A particle in a polyomino of 15 squares

· A B C ·
· D E F ·
G H I J K
L M N O ·

A to O are unit squares. Bound the lowest eigenvalue λ of the continuum −∇² in the lettered region, with ψ = 0 on its walls. Where is the coarse lower bound's slack?

Bounds are rounded outwards (lower ones down, upper ones up). Gaps come from the printed bounds.

Enlarging the region lowers λ, so the enclosing 5×4 box gives λ ≥ π²(1/25 + 1/16) ≥ 1.011. Rounding it into a disc of the same area 15 also lowers it (Faber–Krahn), so λ ≥ 2.4048²π/15 ≥ 1.211. Along a wall-to-wall chord of length ℓ, the kinetic energy is at least π²/ℓ² per unit probability. Summed over the axis-parallel chords through a point, 1/ℓ² is 1/25 + 1/16 = 41/400 in H, I and J; 1/16 + 1/16 = 1/8 in M, N and O; 1/16 + 1/9 = 25/144 in A, B, C, D, E and F; 1/25 + 1/4 = 29/100 in G; 1/16 + 1/4 = 5/16 in L; 1/25 + 1 = 26/25 in K. So λ ≥ 41π²/400 ≥ 1.011.

The inscribed 3×4 rectangle ABCDEFHIJMNO gives λ ≤ 25π²/144 ≤ 1.714. A better trial state mixes the normalized ground states of two rectangles, each extended by zero: u₁ on ABCDEFHIJMNO (3×4, level 1.714) and u₂ on GHIJLMNO (4×2, level 3.085). Where they overlap, (∫uᵢuⱼ, ∫∇uᵢ·∇uⱼ) is (0.534, 0.660) for u₁u₂. These are rounded to the safe side, and ψ = 5u₁ + u₂ has ∫ψ² ≥ 31.34 and ∫|∇ψ|² ≤ 52.535, so λ ≤ 1.677.

Hersch's method gives each shared edge its own number p, and adds p∫ψ² over that edge to the energy on one side and −p∫ψ² on the other, which changes nothing in total. Each square then separates into intervals with these Robin coefficients at their ends (∞ at walls), and λ is at least the lowest square's level. The table gives each interval's two coefficients and its ground state, with rounded constants and coordinates measured within the square, and adds up the exact levels, each rounded down.

square | x ends: ground state | y ends: ground state | level ≥
A | (∞, −0.62): sin(1.03x) | (−0.85, ∞): sin(0.661(1−y)) | 1.057 + 0.436 = 1.493
B | (0.62, 0.63): cos(1.06x − 0.53) | (−0.88, ∞): sin(0.593(1−y)) | 1.129 + 0.351 = 1.480
C | (−0.63, ∞): sin(1.02(1−x)) | (−0.84, ∞): sin(0.682(1−y)) | 1.031 + 0.464 = 1.495
D | (∞, −0.46): sin(1.21x) | (−0.44, 0.85): sin(0.178(1−y) + 0.21) | 1.455 + 0.031 = 1.486
E | (0.46, 0.56): cos(0.968x − 0.44) | (−0.1, 0.88): cos(0.738y + 0.13) | 0.937 + 0.544 = 1.481
F | (−0.56, ∞): sin(1.10(1−x)) | (−0.28, 0.84): sin(0.522(1−y) + 0.56) | 1.209 + 0.272 = 1.481
G | (∞, −1.59): sinh(1.41x) | (0.58, ∞): sin(1.87(1−y)) | −1.993 + 3.501 = 1.508
H | (1.59, −0.32): sin(0.727x + 0.43) | (0.6, 0.44): cos(0.975y − 0.55) | 0.528 + 0.951 = 1.479
I | (0.32, 0.54): cos(0.890x − 0.35) | (0.71, 0.1): cos(0.829y − 0.71) | 0.792 + 0.686 = 1.478
J | (−0.54, 2.91): sin(0.663(1−x) + 0.22) | (0.96, 0.28): cos(1.02y − 0.75) | 0.440 + 1.043 = 1.483
K | (−2.91, ∞): sinh(2.89(1−x)) | (∞, ∞): sin(πy) | −8.365 + 9.869 = 1.504
L | (∞, −0.89): sin(0.568x) | (∞, −0.58): sin(1.08y) | 0.322 + 1.159 = 1.481
M | (0.89, −0.22): cos(0.621x − 0.96) | (∞, −0.6): sin(1.05y) | 0.385 + 1.108 = 1.493
N | (0.22, 0.5): cos(0.814x − 0.26) | (∞, −0.71): sin(0.906y) | 0.663 + 0.821 = 1.484
O | (−0.5, ∞): sin(1.17(1−x)) | (∞, −0.96): sin(0.345y) | 1.358 + 0.119 = 1.477

Hence λ ≥ 1.477, set by O. Subdividing tightens this. Each row below uses the optimal p on its grid for the lower bound, and Rayleigh–Ritz with piecewise biquadratic functions for the upper one. Graded parts grow as 1:3:5:… from both ends.

parts per side | numbers p | functions | lower | upper | gap/upper | time
1 | 21 | 43 | 1.482 | 1.549 | 4.3% | 9 ms
2 equal | 102 | 205 | 1.504 | 1.542 | 2.5% | 20 ms
4 equal | 444 | 889 | 1.520 | 1.539 | 1.2% | 50 ms
8 equal | 1848 | 3697 | 1.5293 | 1.5370 | 0.50% | 0.2 s
8 graded | 1848 | 3697 | 1.5325 | 1.5364 | 0.25% | 0.2 s
16 graded | 7536 | 15073 | 1.5351 | 1.5363 | 0.078% | 1.0 s

The certificate's 1.477 closes 82% of the gap between Faber–Krahn's 1.211 and the upper bound 1.5363.

With undivided squares, the best p makes all 15 levels equal, and their Lagrange multipliers act as probabilities. On the best trial state the 15 inequalities have a total slack of 1.5363 − 1.482 ≈ 0.054. The shares, uncertified, are:

square | multiplier | trial probability | slack
I | 23.3% | 24.3% | 0.7%
E | 20.1% | 20.5% | 0.5%
H | 13.4% | 12.4% | 46.7%
J | 9.0% | 8.6% | 28.7%
D | 7.4% | 7.4% | 7.1%
F | 6.5% | 6.6% | 3.0%
N | 5.8% | 6.0% | 0.2%
B | 3.9% | 4.1% | 0.1%
M | 4.1% | 3.9% | 1.2%
O | 1.9% | 1.9% | 2.0%
A | 1.2% | 1.4% | <0.1%
C | 1.2% | 1.3% | <0.1%
G | 1.2% | 0.9% | 6.5%
L | 0.7% | 0.6% | 0.5%
K | 0.3% | 0.1% | 2.8%